Which of P, Q, G, T1 and T2 are needed: 4 electrons in 4 orbitals of oxaziridine with its N–O bond stretched to 1.80 Å

Oxaziridine (CH₃NO, SMILES C1NO1), with its N–O bond stretched from 1.42 to 1.80 Å. Bond lengths in Å: C–N 1.43; C–O 1.39; N–H6 1.02. We keep 4 electrons in 4 localized RHF/cc-pVDZ orbitals, and freeze the other 20. Filled in the mean field: 1 = σ(C–N–O), 2 = σ(N–H6). Empty: 3 = σ*(N–O), 4 = σ*(N–H6).

H = Σ h_pq E_pq + ½ Σ (pq|rs)(E_pq E_rs − δ_qr E_ps), where E_pq = a_p†a_q + b_p†b_q, and a and b annihilate up and down electrons. Our bounds are for this finite model, defined by these rounded integrals, with h_pq = h_qp, (pq|rs) = (qp|rs) = (rs|pq) and all others zero. All energies are in millihartree.
h11 = −2266, h22 = −2407, h33 = −1723, h44 = −1346, h12 = −91, h13 = −139, h14 = −17, h23 = −55, h24 = −183, h34 = −32
(11|11) = 650, (11|22) = 381, (11|33) = 537, (11|44) = 349, (22|22) = 789, (22|33) = 486, (22|44) = 680, (33|33) = 600, (33|44) = 444, (44|44) = 657
(12|12) = 13, (13|13) = 138, (14|14) = 6, (23|23) = 32, (24|24) = 167, (34|34) = 20
(11|12) = 12, (11|13) = −76, (11|14) = 1, (11|23) = 25, (11|24) = 66, (11|34) = 9, (22|12) = 5, (22|13) = 117, (22|14) = 10, (22|23) = 7, (22|24) = 59, (22|34) = −1, (33|12) = 10, (33|13) = 30, (33|14) = 2, (33|23) = 16, (33|24) = 118, (33|34) = 1, (44|12) = 2, (44|13) = 103, (44|14) = 8, (44|23) = 3, (44|24) = 12, (44|34) = −4
(12|13) = 3, (12|14) = 7, (12|23) = 19, (12|24) = 4, (12|34) = 13, (13|14) = 4, (13|23) = −2, (13|24) = 48, (13|34) = −3, (14|23) = 11, (14|24) = −2, (14|34) = 11, (23|24) = 2, (23|34) = 23, (24|34) = −3

We want the energy E of the lowest singlet to within 0.5. In which order should the standard conditions be added, and which make others redundant? The variational 2-RDM (two-electron reduced density matrix) lower bound, or bootstrap, is a semidefinite program. Its unknowns are the one- and two-body moments (expectation values), and it minimizes ⟨H⟩ under conditions that the true state meets. The moments that it finds, the minimizer, need not be those of any state. They can be taken real, and averaged over spin rotations. They obey the sum rules ⟨N⟩ = 4, ⟨E_pq N⟩ = 4⟨E_pq⟩ and ⟨S²⟩ = 0, with ⟨b_p†a_q S₊⟩ = 0 since S₊ = Σ a_p†b_p annihilates a singlet. The usual conditions are ⟨O†O⟩ ≥ 0 for every O that removes two electrons (the P condition), adds two (Q) or moves one (G), and each splits into a singlet and a triplet block by the spin of O. We start with P alone. We leave aside doublet T2, which is by far the largest block. At each step we try several further conditions, and keep the cheapest that meets the target, or else the cheapest that gains at least three quarters as much as the best.

For orbital 1, say, α1 = a1†a1, β1 = b1†b1, α1′ = 1 − α1, n1 = E11, m1 = 2 − n1, S1 is its spin, and z1, s1 and d1 project on zero, single and double occupation. A configuration lists the number of electrons in each orbital. The upper bound comes from a truncated configuration-interaction (CI) trial state, here CI in the configurations 2200, 0220, 2002, 1111, 1210, 2020, 1120 and 0022, at −6441.152. Its main configurations, with their weights rounded down, are 2200 98.0%, 0220 0.92%, 2002 0.73%, 1111 0.18%, 1210 0.04%, 2020 0.03%. We build several such states with the help of full CI, which is affordable here, and pick one with a small error. Full CI also guides the search, by showing how much is left to gain. Numbers are computed in floating point unless they are called proved. Proved bounds are rounded outwards. Unproved energies and gains can be off by 1 in their last digit, as we round them so that they add up. Working uses the printed numbers, an expectation value given without working uses the unrounded moments, and a 0 may be a small number rounded.

Step 1. P alone gives −7172.521, which leaves a gap of 731.369. We show a few of the moments, rounded, in units of 10⁻³. We mostly pick ones that differ a lot from the trial state's, or that a test below depends on.
moment | meaning | trial state | minimizer
z1 | σ(C–N–O) empty | 9 | −897
z2 | σ(N–H6) empty | 8 | −992
m1m2 | holes in σ(C–N–O) times holes in σ(N–H6) | 2 | 1909
S1·S2 | spin correlation of σ(C–N–O) and σ(N–H6) | −1 | −1422
S2·S3 | spin correlation of σ(N–H6) and σ*(N–O) | 0 | −72
E31 | an electron from σ(C–N–O) to σ*(N–O) | 27 | −429
E31E42 | electrons from σ(C–N–O) to σ*(N–O) and from σ(N–H6) to σ*(N–H6) | −78 | −340
Against the trial state, the minimizer changes the terms of H that move no electrons by −585.89. Among the others, it saves most on moving an electron from σ(C–N–O) to σ*(N–O) (−181.08).

To find the numbered tests, we scan thousands of simple inequalities at the minimizer, and pick a few that it breaks, favouring short ones with a large estimated gain.

(1) This tests a diagonal element of Q on σ(N–H6), with u = a2†b2†.
⟨u†u⟩ = ⟨α2′β2′⟩ = ⟨z2⟩ = −992, which is impossible. The trial state gives 7.8.

Erdahl's T1 condition is ⟨O†O + OO†⟩ ≥ 0 for any sum O of products of three annihilators. The three-body terms cancel. T2 is like T1, but for products of a creator followed by two annihilators. Doublet or quartet limits O to that spin.
A condition's cost is its number of Lagrange multipliers: one for an equation or inequality, and r(r + 1)/2 for each spin block with r rows, which makes 424 for P, Q and G. Its least eigenvalue is that of its matrix at the current minimizer, in the moments' units, with a row for each distinct product of operators. Its gain is the rise in the bound when we add it and solve again.
condition | cost | least eigenvalue | gain
singlet Q | 55 | −995 | 692.466
triplet Q | 21 | 0 | 0.000
singlet G | 136 | −1995 | 724.162
triplet G | 136 | −997 | 693.446
doublet T1 | 210 | −997 | 724.856
quartet T1 | 10 | 0 | 0.000
quartet T2 | 300 | −997 | 724.856
We keep singlet Q, and the gap falls to 38.903.

Step 2.
moment | meaning | trial state | minimizer
m1n4 | holes in σ(C–N–O) times electrons in σ*(N–H6) | 2 | 82
m2n3 | holes in σ(N–H6) times electrons in σ*(N–O) | 4 | 82
n3n4 | electrons in σ*(N–O) times electrons in σ*(N–H6) | 2 | 75
E42² | a pair from σ(N–H6) to σ*(N–H6) | −172 | −307
E31E42 | electrons from σ(C–N–O) to σ*(N–O) and from σ(N–H6) to σ*(N–H6) | −78 | −537
With K = n3 + n4 electrons excited, ⟨K(K − 1)⟩/⟨K⟩ would be 1 for double excitations alone. It is 1.01 in the trial state and 2.91 in the minimizer, whose excitations come in larger bunches.

(2) This tests the amplitude for moving two electrons from σ(C–N–O) and σ(N–H6) to σ*(N–O) and σ*(N–H6) with the T1 operators u = a2a3b4, v = b2a3a4 and w = a1a2b2, writing (u,v) for ⟨u†v + vu†⟩.
(u,u) = ⟨α2α3β4 + α2′α3′β4′⟩ = ⟨½ m2 − ¼ m2n3 − ¼ m2n4 + ¼ n3n4 + ⅓ S2·S3 − ⅓ S2·S4 − ⅓ S3·S4⟩ = ½(41) − ¼(82) − ¼(82) + ¼(75) + ⅓(0) − ⅓(0) − ⅓(6) = −3.75, which is already impossible
(v,v) = ⟨β2α3α4 + β2′α3′α4′⟩ = ⟨½ m2 − ¼ m2n3 − ¼ m2n4 + ¼ n3n4 − ⅓ S2·S3 − ⅓ S2·S4 + ⅓ S3·S4⟩ = ½(41) − ¼(82) − ¼(82) + ¼(75) − ⅓(0) − ⅓(0) + ⅓(6) = 0.25
(w,w) = ⟨α1α2β2 + α1′α2′β2′⟩ = ⟨1 − ½ m1 − m2 + z2 + ½ m1m2⟩ = 1000 − ½(43) − 41 + 24 + ½(75) = 999
(u,v) = ⟨−a2†b4†b2a4⟩ = ⟨⅔ S2·S4⟩ = ⅔(0) = 0
(u,w) = ⟨−a3†b4†b2a1⟩ = ⟨−⅓ E31E42 − ⅙ E41E32⟩ = −⅓(−537) − ⅙(314) ≈ 127
(v,w) = ⟨a3†a4†a2a1⟩ = ⟨⅙ E31E42 − ⅙ E41E32⟩ = ⅙(−537) − ⅙(314) ≈ −142
For O = 5u − 5v − w, (O,O) = 25(−3.75) + 25(0.25) + 999 − 50(0) − 10(127) + 10(−142) = −1778.5, which is impossible. The trial state gives 668.

(3) This tests the amplitude for moving a pair from σ(N–H6) to σ*(N–H6) with the G operators u = a2†a4, v = b3†b1 and w = b4†b2.
⟨u†u⟩ = ⟨α2′α4⟩ = ⟨¼ m2n4 − ⅓ S2·S4⟩ = ¼(82) − ⅓(0) = 20.5
⟨v†v⟩ = ⟨β1β3′⟩ = ⟨1 − ½ m1 − ½ n3 + ¼ m1n3 − ⅓ S1·S3⟩ = 1000 − ½(43) − ½(43) + ¼(83) − ⅓(−2) ≈ 978
⟨w†w⟩ = ⟨β2β4′⟩ = ⟨1 − ½ m2 − ½ n4 + ¼ m2n4 − ⅓ S2·S4⟩ = 1000 − ½(41) − ½(41) + ¼(82) − ⅓(0) = 979.5
⟨u†v⟩ = ⟨a4†b3†b1a2⟩ = ⟨⅓ E31E42 + ⅙ E41E32⟩ = ⅓(−537) + ⅙(314) ≈ −127
⟨u†w⟩ = ⟨a4†b4†b2a2⟩ = ⟨½ E42²⟩ = ½(−307) = −153.5
⟨v†w⟩ = ⟨−b1†b4†b3b2⟩ = ⟨−⅙ E12E43 + ⅙ E42E13⟩ = −⅙(0) + ⅙(−1) ≈ −0.2
For O = 9u + v + w, ⟨O†O⟩ = 81(20.5) + 978 + 979.5 + 18(−127) + 18(−153.5) + 2(−0.2) ≈ −1431, which is impossible. The trial state gives 670.

condition | cost | least eigenvalue | gain
triplet Q | 21 | 0 | 0.000
singlet G | 136 | −139 | 35.322
triplet G | 136 | −8.4 | 0.995
doublet T1 | 210 | −56 | 34.972
quartet T1 | 10 | 0 | 0.000
quartet T2 | 300 | −56 | 34.972
The last addition has cut the gain of triplet G from 693.446 to 0.995. We keep singlet G, and the gap falls to 3.581.

Step 3. The unit is now 10⁻⁴.
moment | meaning | trial state | minimizer
z2 | σ(N–H6) empty | 78 | 99
m1n4 | holes in σ(C–N–O) times electrons in σ*(N–H6) | 22 | 247
n3n4 | electrons in σ*(N–O) times electrons in σ*(N–H6) | 22 | 234
S2·S3 | spin correlation of σ(N–H6) and σ*(N–O) | 4 | 25
E42² | a pair from σ(N–H6) to σ*(N–H6) | −1715 | −1930
⟨K(K − 1)⟩/⟨K⟩ is 2.07, against 1.01 in the trial state.

(4) This tests the spins and occupations of σ(N–H6) and σ*(N–O) with the G operators u = b2†a2 and v = b3†a3.
⟨u†u⟩ = ⟨α2β2′⟩ = ⟨½ m2 − z2⟩ = ½(197) − 99 = −0.5, which is already impossible
⟨v†v⟩ = ⟨α3β3′⟩ = ⟨½ n3 − d3⟩ = ½(231) − 114 = 1.5
⟨u†v⟩ = ⟨−a2†b3†b2a3⟩ = ⟨⅔ S2·S3⟩ = ⅔(25) ≈ 16.7
For O = u − v, ⟨O†O⟩ = −0.5 + 1.5 − 2(16.7) ≈ −32, which is impossible. The trial state gives 15.1.

(5) W = S1·S2 − 2 S2·S3 vanishes unless σ(N–H6) has an unpaired electron. If only orbital 1 has one too, W ≥ −¾, and if only 3 has, W ≥ −½. If both have, W is −¼ in the quartet and ¼ ± ½√7 in the doublets. So, rounding down, W ≥ −(9/8) s2.
⟨(9/8) s2 + S1·S2 − 2 S2·S3⟩ = (9/8)(−1) + (−10) − 2(25) ≈ −61, which is impossible. The trial state gives 4.4.

condition | cost | least eigenvalue | gain
triplet Q | 21 | 0 | 0.000
triplet G | 136 | −95 | 2.083
doublet T1 | 210 | −82 | 3.219
quartet T1 | 10 | 0 | 0.000
quartet T2 | 300 | −82 | 3.219
The last addition has raised the gain of triplet G from 0.995 to 2.083. We keep doublet T1, and the gap falls to 0.362.

That meets the target. Have later blocks made earlier ones redundant? We try without each, as long as one of P, Q and G stays whole to keep the moments bounded.
without | cost saved | gap
singlet Q | 55 | 0.467
singlet G | 136 | 3.931
doublet T1 | 210 | 3.581
We drop singlet Q, the most costly that the target can spare.

without | cost saved | gap
singlet G | 136 | 6.513
doublet T1 | 210 | 7.207
The target needs each of these.

T2′ extends T2 by letting each of its two squares add its own single annihilators, on any of the same orbitals, to O.
We are left with singlet P, triplet P, singlet G and doublet T1, which cost 422 and leave 0.467. For comparison, P, Q and G leave 1.498, and all nine blocks leave 0.357. Adding all of T2′ to those, at a cost of 2928, would leave 0.299.

For the conditions that we kept, the Lagrange multipliers write H as a constant plus terms with nonnegative expectation values (a sum-of-squares certificate, too long to print). Rounding them and the trial state, checking in exact arithmetic and rounding the result outwards proves −6441.619 ≤ E ≤ −6441.151.
Evaluating the certificate in the trial state shows where the remaining gap is, rounded so as to add up: 0.124 in singlet P, 0.029 in triplet P, 0.117 in singlet G and 0.197 in doublet T1. Full CI gives −6441.451, so 0.299 of the gap is the trial state's own error.